Ising model on the square-kagome lattice: how to share the energy among clusters

The infinite square-kagome lattice has sites (−1,−1), (1,−1), (−1,1), (1,1) of type A and (3,0), (0,3) of type B, repeated with periods (6,0) and (0,6), with metric R² = x² + y². Each site has a spin σ = ±1, and H = Σ J σᵢσⱼ − Σ h σᵢ, counting each pair once, with couplings labelled by symmetry class.

class | R² | example | pairs per site
1 | 4 | (−1,1) to (1,1), A–A | 2/3
2 | 5 | (1,1) to (3,0), A–B | 4/3
4 | 16 | (1,1) to (5,1), A–A | 2/3

Bound the ground-state energy per site, E₀, for (J₁, J₂, J₄, h) = (10, −6, 2, 9), (3, −1, −2, 3) and (−3, 1, 1, 2).

With spatial averages M = ⟨σ⟩ and C = ⟨σᵢσⱼ⟩, the energy per site is E = (2/3)J₁C₁ + (4/3)J₂C₂ + (2/3)J₄C₄ − (2/3)hM_A − (1/3)hM_B. If a cluster's energy ε averages to E over its symmetry images, then E₀ ≥ min ε. Equal shares divide each coefficient by the number of such terms in the cluster. Optimized shares, from a linear program, move weight between terms that are congruent under the lattice's symmetries. Consistent marginals also allow differences of congruent products that are not in H, which average to zero too. Every bound is checked exactly on all states. The clusters need not be nested, and a site's letter also stands for its value.

sites | cluster | terms in M_A, M_B, C₁, C₂, C₄ | states up to symmetry
5 | a (1,−1), b (5,−1), c (3,0), d (1,1), e (5,1) | 4, 1, 2, 4, 2 | 14
7 | a (1,−1), b (5,−1), c (3,0), d (1,1), e (5,1), f (1,5), g (5,5) | 6, 1, 2, 4, 5 | 72
9 | a (−1,−1), b (1,−1), c (5,−1), d (7,−1), e (3,0), f (−1,1), g (1,1), k (5,1), l (7,1) | 8, 1, 8, 4, 2 | 152
11 | a (−1,−1), b (1,−1), c (5,−1), d (7,−1), e (−3,0), f (3,0), g (9,0), k (−1,1), l (1,1), m (5,1), o (7,1) | 8, 3, 8, 8, 2 | 576

The 5-site cluster can be checked by hand. The table below lists its states up to symmetry, with their sums of the terms in M_A, M_B, C₁, C₂, C₄, and their energies.
For (10, −6, 2, 9), equal shares for (M_A, M_B, C₁, C₂, C₄) are (−3/2, −3, 10/3, −2, 2/3), which gives ε₁ ≥ −11.
For (3, −1, −2, 3), equal shares are (−1/2, −1, 1, −1/3, −2/3), which gives ε₂ ≥ −13/3.
For (−3, 1, 1, 2), equal shares are (−1/3, −2/3, −1, 1/3, 1/3), which gives ε₃ ≥ −10/3.

abcde | sums of its terms | 6ε₁ | 6ε₂ | 3ε₃
+++++ | 4, 1, 2, 4, 2 | −54 | −22 | −6
++++− | 2, 1, 0, 2, 0 | −60 | −16 | −2
+++−− | 0, 1, −2, 0, 2 | −50 | −26 | 6
++−++ | 4, −1, 2, −4, 2 | 78 | 6 | −10
++−+− | 2, −1, 0, −2, 0 | 24 | 4 | −2
++−−− | 0, −1, −2, 0, 2 | −14 | −14 | 10
+−++− | 0, 1, 2, 0, −2 | 14 | 14 | −10
+−+−+ | 0, 1, −2, 0, −2 | −66 | −10 | 2
+−+−− | −2, 1, 0, −2, 0 | 24 | 4 | −2
+−−+− | 0, −1, 2, 0, −2 | 50 | 26 | −6
+−−−+ | 0, −1, −2, 0, −2 | −30 | 2 | 6
+−−−− | −2, −1, 0, 2, 0 | 12 | 8 | 6
−−+−− | −4, 1, 2, −4, 2 | 114 | 18 | −6
−−−−− | −4, −1, 2, 4, 2 | 54 | 14 | 6

For (10, −6, 2, 9), take σ = −1 only where x + y ≡ 1, 2 mod 3 (6-site cell). Its moments (M_A, M_B, C₁, C₂, C₄) are (0, 1, −1, 0, −1), so E₀ ≤ −11. The table gives a lowest state of each cluster under equal shares, and its lower bounds. Gaps, in brackets, are relative to the ordering energy (a uniformly random configuration’s energy minus this one’s), 11. Consistent marginals gain nothing over optimized shares on these clusters. An entry “same” repeats the bound to its left.

sites | lowest state | equal | optimized
5 | +−+−+ | −11 | same
7 | +−+−+++ | −179/15 (8.5%) | −11
9 | +++++−++− | −38/3 (15%) | −11
11 | ++−+++++−++ | −34/3 (3.0%) | −11

So E₀ = −11. On 7 sites equal shares pick +−+−+++, which, averaged over the cluster's symmetries, gives ⟨de⟩ = −1 but ⟨fg⟩ = 1, although these are congruent.

For (3, −1, −2, 3), take σ = −1 only where x + y ≡ 0 mod 4 (12-site cell). Its moments are (0, 1, −1, 0, 1), so E₀ ≤ −13/3. Gaps, in brackets, are relative to the ordering energy, 13/3. Consistent marginals gain nothing over optimized shares on these clusters.

sites | lowest state | equal | optimized
5 | +++−− | −13/3 | same
7 | −−+++++ | −5 (15%) | −13/3
9 | +++++−++− | −14/3 (7.7%) | −13/3
11 | +−−++++−++− | −13/3 | same

So E₀ = −13/3. On 7 sites equal shares pick −−+++++, which gives ⟨ac⟩ = −1 but ⟨cd⟩ = 1.

For (−3, 1, 1, 2), take σ = +1 on type A and σ = −1 on type B. Its moments are (1, −1, 1, −1, 1), so E₀ ≤ −10/3. Gaps, in brackets, are relative to the ordering energy, 10/3. Consistent marginals gain nothing over optimized shares on these clusters.

sites | lowest state | equal | optimized
5 | ++−++ | −10/3 | same
7 | ++−+++− | −154/45 (2.7%) | −10/3
9 | ++++−++++ | −10/3 | same
11 | ++−−−++++−− | −32/9 (6.7%) | −10/3

So E₀ = −10/3.

The linear programs for the two largest clusters took 0.06 s on 9 sites and 0.2 s on 11 sites.